19 free fermions in a polyomino of 15 squares

· A · · · ·
· B C D E ·
· F G H I ·
J K L M N O

A to O are unit squares. Spinless fermions fill the lowest 19 levels λₙ of the continuum −∇² in their union, which has hard walls. Bound each level and the total energy. Which level is sin πx sin πy?

Bounds are rounded outwards (lower ones down, upper ones up). Gaps and percentages come from the printed bounds.

With area 15, the Li–Yau bound on the sum is 2π×19²/15 ≥ 151.2. Cutting the region into rectangles, and freeing each side that isn't entirely wall, lowers every level. A rectangle's levels are π² times the sum of (half-waves/length)² along x and y:

piece | size | hard on | levels/π²
ABF | 1×3 | left, top | (1/2)² + (1/6)² = 5/18; (1/2)² + (1/2)² = 1/2; (1/2)² + (5/6)² = 17/18; (1/2)² + (7/6)² = 29/18; too high: (3/2)² + (1/6)² = 41/18
CDEGHILMN | 3×3 | bottom, top | 0 + (1/3)² = 1/9; (1/3)² + (1/3)² = 2/9; 0 + (2/3)² = 4/9; (1/3)² + (2/3)² = 5/9; (2/3)² + (1/3)² = 5/9; (2/3)² + (2/3)² = 8/9; 0 + 1 = 1; (1/3)² + 1 = 10/9; 1 + (1/3)² = 10/9; (2/3)² + 1 = 13/9; 1 + (2/3)² = 13/9; 0 + (4/3)² = 16/9; too high: (1/3)² + (4/3)² = 17/9
JK | 2×1 | left, bottom | (1/4)² + (1/2)² = 5/16; (3/4)² + (1/2)² = 13/16; too high: (5/4)² + (1/2)² = 29/16
O | 1×1 | right, bottom, top | (1/2)² + 1 = 5/4; too high: (3/2)² + 1 = 13/4

Hard partitions raise every level:

piece | size | levels/π²
A, J, O | 1×1 | 1 + 1 = 2; too high: 1 + 2² = 5
BCDEFGHIKLMN | 4×3 | (1/4)² + (1/3)² = 25/144; (1/2)² + (1/3)² = 13/36; (1/4)² + (2/3)² = 73/144; (3/4)² + (1/3)² = 97/144; (1/2)² + (2/3)² = 25/36; (3/4)² + (2/3)² = 145/144; (1/4)² + 1 = 17/16; 1 + (1/3)² = 10/9; (1/2)² + 1 = 5/4; 1 + (2/3)² = 13/9; (3/4)² + 1 = 25/16; (5/4)² + (1/3)² = 241/144; (1/4)² + (4/3)² = 265/144; 1 + 1 = 2; (5/4)² + (2/3)² = 289/144; (1/2)² + (4/3)² = 73/36; too high: (3/4)² + (4/3)² = 337/144

Crouzeix–Raviart levels μₙ on triangles of diameter at most h give 1/λₙ ≤ 1/μₙ + (0.1893h)² (Liu). This proves λ₂₂ ≥ 23.6, which lets the Lehmann–Goerisch method turn 21 piecewise polynomial Ritz functions into lower bounds. Level by level, there are four lower bounds and two upper ones:

n | ≥ cut | ≥ enclosing 6×4 box | ≥ Liu | ≥ Lehmann | ≤ Ritz | ≤ partitioned
1 | 1.09 | 0.89 | 1.68 | 1.68603 | 1.68604 | 1.72
2 | 2.19 | 1.71 | 3.43 | 3.45289 | 3.45290 | 3.57
3 | 2.74 | 2.74 | 4.87 | 4.89672 | 4.89674 | 5.01
4 | 3.08 | 3.08 | 6.25 | 6.31286 | 6.31288 | 6.65
5 | 4.38 | 3.56 | 6.45 | 6.50755 | 6.50757 | 6.86
6 | 4.93 | 4.93 | 8.88 | 8.99470 | 8.99473 | 9.94
7 | 5.48 | 5.00 | 9.79 | 9.91262 | 9.91267 | 10.49
8 | 5.48 | 5.82 | 10.17 | 10.27892 | 10.27897 | 10.97
9 | 8.01 | 6.64 | 11.48 | 11.61597 | 11.61603 | 12.34
10 | 8.77 | 6.85 | 12.00 | 12.15274 | 12.15280 | 14.26
11 | 9.32 | 7.47 | 12.84 | 13.02177 | 13.02183 | 15.43
12 | 9.86 | 8.01 | 14.08 | 14.28167 | 14.28175 | 16.52
13 | 10.96 | 9.32 | 15.46 | 15.69864 | 15.69874 | 18.17
14 | 10.96 | 9.93 | 15.86 | 16.10387 | 16.10406 | 19.74
15 | 12.33 | 10.14 | 16.79 | 17.03787 | 17.03821 | 19.74
16 | 14.25 | 10.48 | 17.94 | 18.18534 | 18.18652 | 19.74
17 | 14.25 | 10.96 | 19.34 | 19.70724 | 19.70813 | 19.74
18 | 15.90 | 12.33 | 19.35 | 19.73918 | 19.73922 | 19.81
19 | 17.54 | 12.33 | 19.56 | 19.90064 | 19.90225 | 20.02

Below, bracketing sums the cut and partitioned columns, and the finer Liu row and the last row sum theirs. The other rows are separate runs. Rows with a polynomial degree use Lehmann–Goerisch and Ritz, on meshes that are plain or graded towards the re-entrant corners. Liu's totals are compared with the last upper bound.

method | size | total ≥ | total ≤ | gap/upper | time
bracketing | 4 and 4 pieces | 161 | 251 | 36% | –
Liu, h = 0.50 | 340 edges | 188.7 | – | 18% | 40 ms
Liu, h = 0.13 | 5680 edges | 226.2 | – | 1.4% | 0.6 s
degree 2 | 101 functions | no bound, as Ritz value 21 is 26.66 | 246.7 | – | 5 ms
degree 3 | 241 functions | 219 | 231 | 5.2% | 20 ms
degree 3, graded | 547 functions | 224.0 | 230.2 | 2.7% | 30 ms
degree 5, graded | 2441 functions | 229.4872 | 229.4921 | 0.0021% | 0.1 s

The function sin πx sin πy vanishes on every grid line, so 2π² = 19.739… is an exact level. Only the enclosure of λ₁₈ contains it, so it is that level, and simple. It has 15 nodal domains, where Courant's theorem allows 18.